Free energy of the Ising model with couplings of both signs on the simple cubic lattice with two types of bond

The infinite simple cubic lattice has sites A and B in each cell (x,y,z). With a bare letter meaning cell 0, the bonds of type 1 are the translates of A–A(0,0,1), A–B, A–B(−1,0,0) and B–B(0,1,0); those of type 2 are the translates of A–A(0,1,0) and B–B(0,0,1). Each site has a spin + or −, and δᵢⱼ is 1 for equal spins and 0 otherwise. The Boltzmann weight has a factor (4/5)^δᵢⱼ for each bond of type 1 and 2^δᵢⱼ for each bond of type 2. Up to a shift of the energy's zero, that is H = −ΣJσᵢσⱼ with βJ₁ = −0.112 and βJ₂ = 0.347. Z sums these weights on a box of N sites with free boundaries. Bound p = lim (ln Z)/N, which is −βf per site.

Bounds are rounded outwards (lower ones down, upper ones up). Gaps and percentages come from the printed numbers.

The best product state found is uniform. By Gibbs–Bogoliubov, p is at least any state's entropy plus its mean log weight, here ln 2 + ln(4/5) + (1/2) ln 2, so p ≥ 0.8165.

Order the sites by z, then y, then x, then letter, and write the weight as a product of one factor W per site, which depends on that site and on a few earlier ones, its shield. Summing over the last site turns its W into a number R(shield), and so on backwards, so each site multiplies Z by between min R and max R. Moving a positive factor from some sites in one W to their translates in another leaves p unchanged, and can make R more even. Each site is numbered 0, and its shield 1, 2, … is the first k of its list.
A: B(−1,0,0), A(0,−1,0), A(0,0,−1), B(0,0,−1), A(0,1,−1), B(0,−1,0), B(0,1,−1), B(−1,1,−1), A(0,2,−1), A(1,−1,0), B(0,2,−1), B(−1,2,−1), A(0,3,−1), A(1,0,−1)
B: A, B(0,−1,0), B(0,0,−1), B(0,1,−1), A(1,−1,0), A(1,0,−1), A(1,1,−1), B(0,2,−1), B(1,0,−1), B(1,−1,0), A(0,1,−1), B(1,1,−1), A(1,2,−1), A(0,−1,0)
Shield states are listed up to reversing all spins.

With nothing moved, only the sites that interact with site 0 matter.
A: W = (4/5)^(δ₀₁ + δ₀₃) · 2^δ₀₂, so R(+++) = 32/25 + 1 = 57/25, R(++−) = R(+−−) = 8/5 + 4/5 = 12/5, R(+−+) = 16/25 + 2 = 66/25.
B: W = (4/5)^(δ₀₁ + δ₀₂) · 2^δ₀₃, so R(+++) = 32/25 + 1 = 57/25, R(++−) = 16/25 + 2 = 66/25, R(+−+) = R(+−−) = 8/5 + 4/5 = 12/5.
Hence 57/25 × 57/25 ≤ e^(2p) ≤ 66/25 × 66/25, and 0.824 ≤ p ≤ 0.971.

At k = 4, move factors from 3,4 of A to 1,0 of B; 1,3 of B to 0,4 of A; 2,3 of B to 0,4 of B and 2,4 of A to 1,4 of B.
A: W = (4/5)^(δ₀₁ + δ₀₃) · 2^δ₀₂ · (55/56)^δ₃₄ · (13/14)^δ₀₄ · (37/36)^δ₂₄, so R(++++) = 2.209, R(+++−) = 1.280 + 0.929 = 2.209, R(++−+) = 2.349, R(++−−) = 2.301, R(+−++) = 2.548, R(+−+−) = 0.658 + 1.909 = 2.567, R(+−−+) = 2.343, R(+−−−) = 2.307.
B: W = (4/5)^(δ₀₁ + δ₀₂) · 2^δ₀₃ · (56/55)^δ₀₁ · (14/13)^δ₁₃ · (16/17)^(δ₀₄ − δ₂₃) · (36/37)^δ₁₄, so R(++++) = 2.479, R(+++−) = 1.491 + 1.077 = 2.568, R(++−+) = 2.543, R(++−−) = 2.534, R(+−++) = 1.607 + 0.838 = 2.445, R(+−+−) = 2.565, R(+−−+) = 2.447, R(+−−−) = 2.465.
Hence, rounding outwards, 2.208 × 2.444 ≤ e^(2p) ≤ 2.567 × 2.569, and 0.842 ≤ p ≤ 0.944.

At k = 5, move factors from 2,3 of A to 0,5 of A; 1,2 of A to 0,5 of B; 1,3 of B to 0,4 of A; 2,3 of B to 0,4 of B and 2,4 of A to 1,4 of B.
A: W = (4/5)^(δ₀₁ + δ₀₃) · 2^δ₀₂ · (12/13)^(δ₀₅ − δ₁₂ − δ₂₃) · (11/12)^δ₀₄ · (37/36)^δ₂₄, so R(+++++) = 2.513, R(++++−) = 2.529, R(+++−+) = 2.462, R(+++−−) = 2.495, R(++−++) = R(+−−−−) = 2.398, R(++−+−) = R(+−−−+) = 2.455, R(++−−+) = R(+−−+−) = 1.600 + 0.794 = 2.394, R(++−−−) = R(+−−++) = 2.467, R(+−+++) = 0.542 + 2.000 = 2.542, R(+−++−) = 2.433, R(+−+−+) = 2.491, R(+−+−−) = 2.397.
B: W = (4/5)^(δ₀₁ + δ₀₂) · 2^δ₀₃ · (12/13)^δ₀₅ · (12/11)^δ₁₃ · (15/16)^(δ₀₄ − δ₂₃) · (36/37)^δ₁₄, so R(+++++) = 2.386, R(++++−) = 2.404, R(+++−+) = 2.466, R(+++−−) = 2.496, R(++−++) = 2.485, R(++−+−) = 2.380, R(++−−+) = 2.466, R(++−−−) = 2.371, R(+−+++) = 2.319, R(+−++−) = 2.376, R(+−+−+) = 2.429, R(+−+−−) = 1.7455 + 0.7552 ≈ 2.501, R(+−−++) = 2.379, R(+−−+−) = 0.778 + 1.533 = 2.311, R(+−−−+) = 2.388, R(+−−−−) = 2.330.
Hence, rounding outwards, 2.394 × 2.311 ≤ e^(2p) ≤ 2.542 × 2.501, and 0.855 ≤ p ≤ 0.925.

Next, arbitrary moved factors are optimized for each side separately, the lower one by a local search. The upper bound is then the Markov entropy decomposition, which replaces the entropy per site by that of a site given its shield. Gaps are relative to Δ = p − 0.8166, the gain over uniformly random states, which is 0.0721 at the midpoint of the best bounds.
k | shield states | p ≥ | p ≤ | gap/Δ | time
3 | 8 | 0.824 | 0.971 | 204% | 0.08 s
4 | 16 | 0.850 | 0.935 | 118% | 0.09 s
5 | 32 | 0.870 | 0.909 | 54% | 0.1 s
6 | 64 | 0.874 | 0.902 | 39% | 0.1 s
8 | 256 | 0.878 | 0.898 | 28% | 0.2 s
10 | 1,024 | 0.8839 | 0.8937 | 14% | 0.5 s
12 | 4,096 | 0.8845 | 0.8927 | 11% | 2 s
14 | 16,384 | 0.8859 | 0.8915 | 7.8% | 17 s

Adding A(0,1,−1) for A and A(1,−1,0) for B at k = 5 divides the gap by 2.2, while adding B(0,−1,0) for A and A(1,0,−1) for B at k = 6 removes 28% of it. The Bethe approximation, 0.8879, is not excluded by the bounds. At k = 8, the upper bound is 0.971 with nothing moved, no better with one-site factors, 0.899 with pairs, no better with triples and 0.898 with four-site factors, as with all factors.

The local distribution that attains the k = 14 upper bound has, uncertified, ⟨δᵢⱼ⟩ = 0.432 on type 1 and ⟨δᵢⱼ⟩ = 0.679 on type 2, against 0.500 and 0.500 in the product state. With the weight 2^(δᵢⱼ) changed to w^(δᵢⱼ), the bounds on p are these.
w | product state ≥ | k = 8 ≥ | k = 8 ≤
5/4 | 0.581 | 0.5976 | 0.6026
3/2 | 0.672 | 0.7008 | 0.7104
5/3 | 0.725 | 0.763 | 0.777
2 | 0.816 | 0.878 | 0.898
5/2 | 0.936 | 1.028 | 1.057
3 | 1.050 | 1.158 | 1.195
5 | 1.441 | 1.552 | 1.614